Bazley against Temple for masses 3/2, 1 and 50 and charges −1, −1 and 4

In the 3D continuum (ħ = 1), three particles with masses 3/2, 1 and 50 and charges −1, −1 and 4 have
H = p₁²/3 + p₂²/2 + p₃²/100 + 1/r₁₂ − 4/r₁₃ − 4/r₂₃.
E is the bottom of the spectrum at zero total momentum.

Final and intermediate bounds are rounded outwards (lower ones down, upper ones up), with the masses around a fixed centre rounded up. Gaps come from the printed bounds.

1. Bazley's projection. Since p₃² = (p₁ + p₂)² = p₁²/3 − p₂²/2 + (3/2)((2/3)p₁ + p₂)², the kinetic energy is at least that of masses 1.49 and 1.02 around a fixed centre. Without 1/r₁₂ the ground state is exp(−5.96r₁₃ − 4.08r₂₃), at −11.92 − 8.16 = −20.08, and the next level is 6.12 higher. That alone gives E ≥ −20.08. The bare ground state has ⟨r₁₂⟩ = 3/11.92 + 3/8.16 − (3·5.96² + 7·5.96·4.08 + 3·4.08²)/(2·10.04³) ≤ 0.4580, so by Cauchy–Schwarz 1/r₁₂ is at least 1/0.4580 times its projector. That lifts this one state and leaves the next level where it is.
E ≥ −20.08 + min(1/0.4580, 6.12) ≥ −17.897. It also shows that H's second level is at least −13.96.

2. Unscreened exponents. For ψ = exp(−5.83r₁₃ − 3.92r₂₃),
Hψ/ψ = −58519159/3000000 + 49/(15000r₁₃) − 0.0016/r₂₃ + 1/r₁₂ − 0.457072·cos θ, with θ the angle at 3.
1/r₁₃ has mean and standard deviation 5.83, and 1/r₂₃ has 3.92; cos θ has mean 0 and variance 1/3. These are independent. Particle 2's cloud has the potential 1/r − (3.92 + 1/r)e^(−7.84r), and ⟨1/r₁₂²⟩ = ∫k dk/((1 + k²/135.9556)(1 + k²/61.4656))².
⟨1/r₁₂⟩ = 5.83·3.92·(5.83² + 3·5.83·3.92 + 3.92²)/9.75³ ≈ 2.9074609
⟨1/r₁₂²⟩ = 2·22.8536²·49.3553/18.6225² − 8·22.8536⁴·ln(5.83/3.92)/18.6225³ ≈ 14.537976, so Var(1/r₁₂) ≈ 6.0846
⟨1/(r₁₂r₁₃)⟩ = 5.83²·3.92·13.67/9.75² ≈ 19.159424, so their covariance is about 2.2089
⟨1/(r₁₂r₂₃)⟩ = 3.92²·5.83·15.58/9.75² ≈ 14.682463, so their covariance is about 3.2852
⟨cos θ/r₁₂⟩ = 22.8536²/9.75³ ≈ 0.56350
H's mean is −58519159/3000000 + (49/15000)·5.83 − 0.0016·3.92 + 2.9074609, between −16.587 and −16.586, so E ≤ −16.586. Its variance, about ((49/15000)·5.83)² + (0.0016·3.92)² + 0.457072²/3 + 6.0846 + (49/7500)·2.2089 − 0.0032·3.2852 − 0.914144·0.56350, is at most 5.644.
Temple's inequality, mean − variance/(second level − mean), gives E ≥ −16.587 − 5.644/(16.586 − 13.96) ≥ −18.737.

3. Screened exponents. For ψ = exp(−5.6r₁₃ − 3.4r₂₃),
Hψ/ψ = −124969/7500 − 58/(375r₁₃) − 0.532/r₂₃ + 1/r₁₂ − 0.3808·cos θ.
1/r₁₃ has mean and standard deviation 5.6, and 1/r₂₃ has 3.4.
⟨1/r₁₂⟩ = 5.6·3.4·(5.6² + 3·5.6·3.4 + 3.4²)/9³ ≈ 2.61284
⟨1/r₁₂²⟩ = 2·19.04²·42.92/19.8² − 8·19.04⁴·ln(5.6/3.4)/19.8³ ≈ 11.7910, so Var(1/r₁₂) ≈ 4.9641
⟨1/(r₁₂r₁₃)⟩ = 5.6²·3.4·12.4/9² ≈ 16.3227, so their covariance is about 1.6908
⟨1/(r₁₂r₂₃)⟩ = 3.4²·5.6·14.6/9² ≈ 11.6685, so their covariance is about 2.7848
⟨cos θ/r₁₂⟩ = 19.04²/9³ ≈ 0.49729
H's mean is −124969/7500 − (58/375)·5.6 − 0.532·3.4 + 2.61284, between −16.725 and −16.724, so E ≤ −16.724. Its variance, about ((58/375)·5.6)² + (0.532·3.4)² + 0.3808²/3 + 4.9641 − (116/375)·1.6908 − 1.064·2.7848 − 0.7616·0.49729, is at most 5.170.
Temple's inequality gives E ≥ −16.725 − 5.170/(16.724 − 13.96) ≥ −18.596.

4. Retuned exponents, aimed at Temple's bound. For ψ = exp(−5.73r₁₃ − 3.65r₂₃),
Hψ/ψ = −18.067104 − 0.0654/r₁₃ − 0.277/r₂₃ + 1/r₁₂ − 0.41829·cos θ.
1/r₁₃ has mean and standard deviation 5.73, and 1/r₂₃ has 3.65.
⟨1/r₁₂⟩ = 5.73·3.65·(5.73² + 3·5.73·3.65 + 3.65²)/9.38³ ≈ 2.759704
⟨1/r₁₂²⟩ = 2·20.9145²·46.1554/19.5104² − 8·20.9145⁴·ln(5.73/3.65)/19.5104³ ≈ 13.12608, so Var(1/r₁₂) ≈ 5.5101
⟨1/(r₁₂r₁₃)⟩ = 5.73²·3.65·13.03/9.38² ≈ 17.74765, so their covariance is about 1.9345
⟨1/(r₁₂r₂₃)⟩ = 3.65²·5.73·15.11/9.38² ≈ 13.10989, so their covariance is about 3.0370
⟨cos θ/r₁₂⟩ = 20.9145²/9.38³ ≈ 0.53001
H's mean is −18.067104 − 0.0654·5.73 − 0.277·3.65 + 2.759704, between −16.694 and −16.693, so E ≤ −16.693. Its variance, about (0.0654·5.73)² + (0.277·3.65)² + 0.41829²/3 + 5.5101 − 0.1308·1.9345 − 0.554·3.0370 − 0.83658·0.53001, is at most 4.353.
Temple's inequality gives E ≥ −16.694 − 4.353/(16.693 − 13.96) ≥ −18.287.

Result: −17.897 ≤ E ≤ −16.724. Relative to the trial state's total binding, 16.724, the gaps are 20.1% (no repulsion), 7.0% (Bazley), 12.0% (Temple, unscreened exponents), 11.2% (Temple, screened exponents) and 9.3% (Temple, retuned exponents). A large basis gives −16.774 (uncertified), 1.123 above the lower bound and 0.05 below the upper. By Eckart's inequality, the ground state's weight in exp(−5.6r₁₃ − 3.4r₂₃) is at least (16.724 − 13.96)/(17.897 − 13.96) ≥ 0.70.

Second case. Three particles with masses 3/2, 1 and 50 and charges −1/2, −1 and 4 have
H = p₁²/3 + p₂²/2 + p₃²/100 + 1/(2r₁₂) − 2/r₁₃ − 4/r₂₃.

1. Bazley's projection. Since p₃² = (p₁ + p₂)² = −p₁²/2 + p₂²/3 + (2/3)((3/2)p₁ + p₂)², the kinetic energy is at least that of masses 1.53 and 0.994 around a fixed centre. Without 1/(2r₁₂) the ground state is exp(−3.06r₁₃ − 3.976r₂₃), at −3.06 − 7.952 = −11.012, and the next level is 2.295 higher. That alone gives E ≥ −11.012. The bare ground state has ⟨r₁₂⟩ = 3/6.12 + 3/7.952 − (3·3.06² + 7·3.06·3.976 + 3·3.976²)/(2·7.036³) ≤ 0.6369, so by Cauchy–Schwarz 1/(2r₁₂) is at least (1/2)/0.6369 times its projector.
E ≥ −11.012 + min((1/2)/0.6369, 2.295) ≥ −10.227. It also shows that H's second level is at least −8.717.

2. Unscreened exponents. For ψ = exp(−2.91r₁₃ − 3.92r₂₃),
Hψ/ψ = −10.744245 − 0.0018/r₁₃ − 0.0016/r₂₃ + 1/(2r₁₂) − 0.228144·cos θ, with θ the angle at 3.
1/r₁₃ has mean and standard deviation 2.91, and 1/r₂₃ has 3.92; cos θ has mean 0 and variance 1/3. These are independent. Particle 2's cloud has the potential 1/r − (3.92 + 1/r)e^(−7.84r), and ⟨1/r₁₂²⟩ = ∫k dk/((1 + k²/33.8724)(1 + k²/61.4656))².
⟨1/r₁₂⟩ = 2.91·3.92·(2.91² + 3·2.91·3.92 + 3.92²)/6.83³ ≈ 2.07857
⟨1/r₁₂²⟩ = 2·11.4072²·23.8345/6.8983² − 8·11.4072⁴·ln(3.92/2.91)/6.8983³ ≈ 7.40587, so Var(1/r₁₂) ≈ 3.0854
⟨1/(r₁₂r₁₃)⟩ = 2.91²·3.92·10.75/6.83² ≈ 7.64961, so their covariance is about 1.6010
⟨1/(r₁₂r₂₃)⟩ = 3.92²·2.91·9.74/6.83² ≈ 9.33647, so their covariance is about 1.1885
⟨cos θ/r₁₂⟩ = 11.4072²/6.83³ ≈ 0.40841
H's mean is −10.744245 − 0.0018·2.91 − 0.0016·3.92 + (1/2)·2.07857, between −9.717 and −9.716, so E ≤ −9.716. Its variance, about (0.0018·2.91)² + (0.0016·3.92)² + 0.228144²/3 + (1/4)·3.0854 − 0.0018·1.6010 − 0.0016·1.1885 − 0.228144·0.40841, is at most 0.6909.
Temple's inequality, mean − variance/(second level − mean), gives E ≥ −9.717 − 0.6909/(9.716 − 8.717) ≥ −10.409.

3. Screened exponents. For ψ = exp(−2.6r₁₃ − 3.8r₂₃),
Hψ/ψ = −3632/375 − 161/(750r₁₃) − 0.124/r₂₃ + 1/(2r₁₂) − 0.1976·cos θ.
1/r₁₃ has mean and standard deviation 2.6, and 1/r₂₃ has 3.8.
⟨1/r₁₂⟩ = 2.6·3.8·(2.6² + 3·2.6·3.8 + 3.8²)/6.4³ ≈ 1.916119
⟨1/r₁₂²⟩ = 2·9.88²·21.2/7.68² − 8·9.88⁴·ln(3.8/2.6)/7.68³ ≈ 6.310193, so Var(1/r₁₂) ≈ 2.6387
⟨1/(r₁₂r₁₃)⟩ = 2.6²·3.8·10.2/6.4² ≈ 6.396914, so their covariance is about 1.4150
⟨1/(r₁₂r₂₃)⟩ = 3.8²·2.6·9/6.4² ≈ 8.249414, so their covariance is about 0.96816
⟨cos θ/r₁₂⟩ = 9.88²/6.4³ ≈ 0.37237
H's mean is −3632/375 − (161/750)·2.6 − 0.124·3.8 + (1/2)·1.916119, between −9.757 and −9.756, so E ≤ −9.756. Its variance, about ((161/750)·2.6)² + (0.124·3.8)² + 0.1976²/3 + (1/4)·2.6387 − (161/750)·1.4150 − 0.124·0.96816 − 0.1976·0.37237, is at most 0.7089.
Temple's inequality gives E ≥ −9.757 − 0.7089/(9.756 − 8.717) ≥ −10.440.

4. Retuned exponents, aimed at Temple's bound. For ψ = exp(−2.74r₁₃ − 3.89r₂₃),
Hψ/ψ = −30884941/3000000 − 889/(7500r₁₃) − 0.0322/r₂₃ + 1/(2r₁₂) − 0.213172·cos θ.
1/r₁₃ has mean and standard deviation 2.74, and 1/r₂₃ has 3.89.
⟨1/r₁₂⟩ = 2.74·3.89·(2.74² + 3·2.74·3.89 + 3.89²)/6.63³ ≈ 1.99745
⟨1/r₁₂²⟩ = 2·10.6586²·22.6397/7.6245² − 8·10.6586⁴·ln(3.89/2.74)/7.6245³ ≈ 6.85030, so Var(1/r₁₂) ≈ 2.8605
⟨1/(r₁₂r₁₃)⟩ = 2.74²·3.89·10.52/6.63² ≈ 6.98939, so their covariance is about 1.5164
⟨1/(r₁₂r₂₃)⟩ = 3.89²·2.74·9.37/6.63² ≈ 8.83817, so their covariance is about 1.0681
⟨cos θ/r₁₂⟩ = 10.6586²/6.63³ ≈ 0.38982
H's mean is −30884941/3000000 − (889/7500)·2.74 − 0.0322·3.89 + (1/2)·1.99745, between −9.747 and −9.746, so E ≤ −9.746. Its variance, about ((889/7500)·2.74)² + (0.0322·3.89)² + 0.213172²/3 + (1/4)·2.8605 − (889/7500)·1.5164 − 0.0322·1.0681 − 0.213172·0.38982, is at most 0.5543.
Temple's inequality gives E ≥ −9.747 − 0.5543/(9.746 − 8.717) ≥ −10.286.

Result: −10.227 ≤ E ≤ −9.756. Relative to the trial state's total binding, 9.756, the gaps are 12.9% (no repulsion), 4.8% (Bazley), 6.7% (Temple, unscreened exponents), 7.0% (Temple, screened exponents) and 5.4% (Temple, retuned exponents). A large basis gives −9.770 (uncertified). By Eckart's inequality, the ground state's weight in exp(−2.6r₁₃ − 3.8r₂₃) is at least (9.756 − 8.717)/(10.227 − 8.717) ≥ 0.68.